Proving the ground-state spin of a dimer of corner-sharing t₂g ions with seven electrons as the crystal field varies

The cluster has six orbitals and seven electrons, with model parameters in eV:
- ions A and B: orbitals xz, yz and xy at ε = 0, with xz raised by 0.3; U = 3, J = 0.7
Each atom has Σ εᵢnᵢ + U Σ nᵢ↑nᵢ↓, plus Kanamori's (U − 5J/2)nᵢnⱼ − 2J Sᵢ·Sⱼ + J(c†ᵢ↑c†ᵢ↓cⱼ↓cⱼ↑ + h.c.) for each pair of its orbitals. The hopping −t Σσ (c†ᵢσ cⱼσ + h.c.) has t = 0.5 for A(xz)–B(xz) and A(yz)–B(yz).

Let H(λ) be this Hamiltonian with λ eV added to the levels of A(xz) and B(xz). E(S) is the finite model's lowest energy with seven electrons and total spin S. Which spin is lowest at each point of 1.5 ≤ λ ≤ 4?

Lower bounds are rounded down (after a tiny safety margin that can shift even round values), intervals where the spin is proved are rounded inwards, and those that contain a crossing outwards. Percentages come from the printed intervals.

Values on a grid prove nothing in between, but each E is a minimum of functions linear in λ, and so is concave. It therefore lies above the chord through any two lower bounds, between their points, and below the straight line ⟨H(λ)⟩ of any one trial state, whose slope is that state's occupation of the raised orbitals. The lower bounds below come from verified Cholesky factorizations (the numbers of multiplets are 210 for S = 1/2 and 84 for S = 3/2; 0.1 s in all), and the lines from the lowest state at each point, rounded upwards.

λ | E(1/2) ≥ | line above E(1/2) | E(3/2) ≥ | line above E(3/2) | other spins ≥
1.5 | 14.7539 | 11.7529 + 2.0008λ | 14.6823 | 11.6816 + 2.0006λ | 14.6999
2 | 15.7184 | 15.5016 + 0.1085λ | 15.4503 | 13.3455 + 1.0525λ | 15.6999
2.28 | 15.7457 | 15.5447 + 0.0883λ | 15.7437 | 13.3648 + 1.0435λ | 16.2599
4 | 15.8407 | 15.7026 + 0.0346λ | 17.5116 | 13.4404 + 1.0179λ | 19.6999

The lines above E(3/2) from λ = 1.5 and 2 meet at λ ≈ 1.75498, at a height of 15.1926. The nearest rival chord, under the other spins, is at 15.2099 there and clears both ends too, so S = 3/2 on that whole interval. Between λ = 4 and 2.28, the chord under E(3/2) minus the line 15.7026 + 0.0346λ above E(1/2) goes from 1.6706 to −0.037788, which gives S = 1/2 from 4 down to 2.319. The points were chosen one at a time, each near the middle of a long stretch that was still open. Using every interval's chords and the lines from its two ends, they decide this much:

point added | proved | share of the range left open
1.5 and 4 | S = 3/2 on (1.5, 1.54); S = 1/2 on (2.48, 4) | 38%
2 | S = 3/2 on (1.5, 2.27); S = 1/2 on (2.291, 4) | 0.84%
2.28 | S = 3/2 on (1.5, 2.2817); S = 1/2 on (2.2825, 4) | 0.032%

The quartet and the doublet cross somewhere in 2.2817 ≤ λ ≤ 2.2825. At λ = 2.28 their lines' slopes are 1.0435 and 0.0883, so raising λ favours the doublet.